The mixture A₅B₅C in a one-dimensional trap, with Gaussian forces

Five bosons A of mass 1, five bosons B of mass 3 and one particle C of mass 3 move in ℝ, each with p²/2m + ½mx² (ħ = ω = 1). A pair at distance r has V = 0.4 exp(−r²) for AA, V = −0.2 exp(−r²) for AB, V = −0.2 exp(−r²) for AC, V = 0.2 exp(−r²) for BB and V = −0.2 exp(−r²) for BC. E is the ground-state energy.

Bounds, including those on the pairs' levels, are rounded outwards (lower ones down, upper ones up). The gap and percentages come from the printed numbers.

The total mass is 5 + 15 + 3 = 23. Post's identity makes H − 1/2 a sum of pair terms ½wp² + ½kr² + V, with k = mm′/23 and w = (m + m′)²/(23mm′). Bazley's projection certifies their levels.
pair | number | k | w | √(wk) | first order | level ≥
AA | 10 | 1/23 | 4/23 | 0.08696 | 0.0435 + 0.2309 | 0.1747
AB | 25 | 3/23 | 16/69 | 0.1739 | 0.0870 − 0.1309 | −0.0519
AC | 5 | 3/23 | 16/69 | 0.1739 | 0.0870 − 0.1309 | −0.0519
BB | 10 | 9/23 | 4/23 | 0.26087 | 0.1304 + 0.1549 | 0.2808
BC | 5 | 9/23 | 4/23 | 0.26087 | 0.1304 − 0.1549 | −0.0280
So E ≥ 0.5 + 10 × 0.1747 − 25 × 0.0519 − 5 × 0.0519 + 10 × 0.2808 − 5 × 0.0280 = 3.3580.

The internal kinetic energy of A₅ and B₅ can be reshared, since any normalized mix of pᵢ − P/N, pⱼ − P′/N′ and two species' relative momentum is conjugate to r, with P and P′ their total momenta. A share s from N bosons of total mass M gives like pairs w = 4s/M, and n unlike pairs √w = Σ√(s(N − 1)²/Mn) + √((M + M′)²/23MM′n). A gives 0.23 (was 5/23) to AA, 0.64 (was 15/23) to AB and 0.13 (was 3/23) to AC; B gives 0.45 (was 5/23) to AB, 0.35 (was 15/23) to BB and 0.2 (was 3/23) to BC (0.37 s to optimize).
pair | w, rounded down | √(wk) | first order | level ≥
AA | 0.23 × 4/5 ≥ 0.18400 | 0.08944 | 0.0447 + 0.2288 | 0.1766
AB | [√(0.64 × 16/125) + √(0.45 × 16/375) + √(16/1725)]² ≥ 0.27153 | 0.1882 | 0.0941 − 0.1280 | −0.0415
AC | [√(0.13 × 16/25) + √(64/1725)]² ≥ 0.23142 | 0.1737 | 0.0869 − 0.1310 | −0.0520
BB | 0.35 × 4/15 ≥ 0.093333 | 0.1911 | 0.0956 + 0.1639 | 0.2547
BC | [√(0.2 × 16/75) + √(36/575)]² ≥ 0.20864 | 0.2857 | 0.1429 − 0.1520 | −0.0127
Now E ≥ 0.5 + 10 × 0.1766 − 25 × 0.0415 − 5 × 0.0520 + 10 × 0.2547 − 5 × 0.0127 = 3.4520.

From above take exp(−½Σar²), with a = −0.021 for AA, 0.18 for AB, 0.18 for AC, 0.31 for BB and 0.48 for BC. A pair has ⟨r²⟩ = (1/2)R and ⟨exp(−r²)⟩ = (1 + R)^(−1/2), where R is its resistance in a network of conductances a. Modes within A have stiffness −5 × 0.021 + 5 × 0.18 + 1 × 0.18 = 0.975 and within B have stiffness 5 × 0.18 + 5 × 0.31 + 1 × 0.48 = 2.93. Energies are rounded up.
pair | R | (1/4)a(1/m + 1/m′) | (1/4)kR | ⟨V⟩ | all such pairs
AA | 2/0.975 ≈ 2.0513 | −0.0105 | 0.0223 | 0.2290 | 2.4080
AB | (4/5)/0.975 + (4/5)/2.93 + 1/5.155 ≈ 1.288 | 0.0600 | 0.0420 | −0.1322 | −0.7550
AC | (4/5)/0.975 + 1/2.465 ≈ 1.226 | 0.0600 | 0.0400 | −0.1340 | −0.1700
BB | 2/2.93 ≈ 0.6826 | 0.0517 | 0.0668 | 0.1542 | 2.7270
BC | (4/5)/2.93 + 1/3.150 ≈ 0.5905 | 0.0800 | 0.0578 | −0.1585 | −0.1035
With the centre of mass, E ≤ 4.6065.

So 3.4520 ≤ E ≤ 4.6065. The gap 1.1545 is 13% of the trial state's Σ|⟨V⟩| = 8.60, and resharing closed 8% of Post's. Gaussians of the unrounded widths overshoot the reshared levels by totals of 0.9712 for AA, 0.1006 for AB, 0.0259 for AC, 0.0048 for BB and 0.0017 for BC, leaving 0.0503 for the trial state's extra kinetic energy and rounding. Attraction wins, as E is below the free 5.5.

Changing only AB gives:
V for AB | A's share to AB | Post | reshared | upper
0.2 exp(−r²) | 0.31 | 9.828 | 9.988 | 10.749
−0.1 exp(−r²) | 0.58 | 5.138 | 5.203 | 6.229
−0.4 exp(−r²) | 0.72 | −0.400 | −0.188 | 1.198